Ground-state bootstrap of a double well coupled to a harmonic mode

On the whole of ℝ², with ħ = 1, H = ½(p_x² + p_y²) + V and
  V = (x² − 1)² + 0.1x + (y − x²/2)².
Bound the ground energy E₀ on both sides.

Bounds, including derived ones, are rounded outwards (lower ones down, upper ones up). Widths, growth factors and percentages come from the printed numbers, and keep two significant digits.

Expanded, V = 1.25x⁴ − x²y − 2x² + y² + 0.1x + 1. The partial derivatives of V are
  V_x = 5x³ − 2xy − 4x + 0.1
  V_y = −x² + 2y
Stationarity, ⟨[H, O]⟩ = 0, gives
  O = xp_x: ⟨p_x²⟩ = 5⟨x⁴⟩ − 2⟨x²y⟩ − 4⟨x²⟩ + 0.1⟨x⟩
  O = yp_y: ⟨p_y²⟩ = −⟨x²y⟩ + 2⟨y²⟩
  O = p_x: 5⟨x³⟩ − 2⟨xy⟩ − 4⟨x⟩ + 0.1 = 0
  O = p_y: −⟨x²⟩ + 2⟨y⟩ = 0
So E₀ = ⟨ε⟩, with ε = 3.75x⁴ − 2.5x²y − 4x² + 2y² + 0.15x + 1.

Every state has ⟨O†O⟩ ≥ 0, and the ground state also has ⟨O†[H, O]⟩ ≥ 0, as O cannot lower its energy. For O = ∂_x + W, with a polynomial W, these are ⟨P⟩ ≥ 0 and ⟨N⟩ ≥ 0, where
  P = xV_x + W² − W_x, N = ½V_xx − 2WV_x + 0.5|∇W|², and likewise in the other variables.

From below:
  O = ∂_x + 0.1 + 0.5x − 0.1x²: P₁ = 5.01x⁴ − 0.1x³ − 2x²y − 3.77x² + 0.4x − 0.49
  O = ∂_y + 1.4y − 0.7x²: P₂ = 0.49x⁴ − 2.96x²y + 3.96y² − 1.4
  ε − 0.5P₁ − 0.5P₂ = x⁴ + 0.05x³ − 0.02x²y − 2.115x² + 0.02y² − 0.05x + 1.945
This equals 0.8 + vᵀGv, where the positive pivots of G's Gaussian elimination show that it is a sum of squares:
  v = (y, x², x, 1), G = [0.02, −0.01, 0, 0; −0.01, 1, 0.025, −1.06; 0, 0.025, 0.005, −0.025; 0, −1.06, −0.025, 1.145], pivots ≈ 0.020, 1.0, 0.0044, 0.015
Hence E₀ ≥ 0.8.

Give weight 1 to x and weight 2 to y and each momentum. Both conditions, for all O up to a total weight, and stationarity, for products of two such O, form a semidefinite program in the moments. Its least and greatest ⟨H⟩ bound E₀, and its duals are checked exactly. The width between the bounds is relative to the zero-point energy, E₀ − min V ≈ 1.73.

constraints | free moments | lower | upper | width | seconds
⟨V⟩ with position moments only | 8 | −0.1007 | none | — | 0.01
weight 2, without ⟨O†[H, O]⟩ ≥ 0 | 6 | 0.82 | none | — | 0.01
weight 2 (6 operators) | 7 | 0.82 | 1.94 | 0.65 | 0.03
weight 3 (10 operators) | 15 | 1.596 | 1.88 | 0.16 | 0.04
weight 4 (20 operators) | 24 | 1.63217 | 1.6335 | 7.7×10⁻⁴ | 0.1
weight 5 (30 operators) | 42 | 1.6323439 | 1.6323515 | 4.4×10⁻⁶ | 0.4
weight 6 (50 operators) | 55 | 1.63234757 | 1.63234759 | 1.2×10⁻⁸ | 2

Trial states give E₀ ≤ 1.661 (Hartree product) and E₀ ≤ 1.63234759 (44 oscillator states a variable). The bootstrap's upper bound passes the first at weight 4.

With constraints left out at weight 4, each bound's distance from the opposite end of the best interval, [1.63234757, 1.63234759], grows by the factor in brackets:

restriction | lower | upper
momenta appear in no product | 1.586 (×260) | 1.94 (×270)
no product of two momenta | 1.6283 (×23) | 1.691 (×51)
no O above weight 2 mixes variables | 1.610 (×130) | 1.76 (×110)
⟨O†O⟩ only to weight 3 | 1.6266 (×32) | 1.692 (×52)
no O of weight 4 acts on x | 1.598 (×190) | 1.88 (×210)

The same constraints bound other means. The further columns are uncertified.

mean of | certified at weight 4 | a loose optimum at weight 2, without ⟨O†[H, O]⟩ ≥ 0 | Hartree product state
x | [−0.1298, −0.1262] | −0.011 | −0.12
y | [0.27540, 0.27595] | 0.53 | 0.27
x² | [0.5508, 0.5519] | 1.06 | 0.53
y² | [0.44982, 0.45016] | 0.63 | 0.42
xy | [−0.0550, −0.0537] | −0.014 | −0.031
x⁴ | [0.6626, 0.6645] | 1.12 | 0.61
p_x² | [0.6731, 0.6765] | 0.24 | 0.66

The covariance of x and y is in [−0.0203, −0.0178], so they are anticorrelated. The variance of x is at least 0.533, so the dipole sum rule makes its polarizability at least 4 × 0.533² ≥ 1.136. A Gaussian with variances 0.4 and 0.35, centred at (−0.06, 0.2), gives E₀ ≤ 1.777, above the best upper bound by 8.4% of the zero-point energy.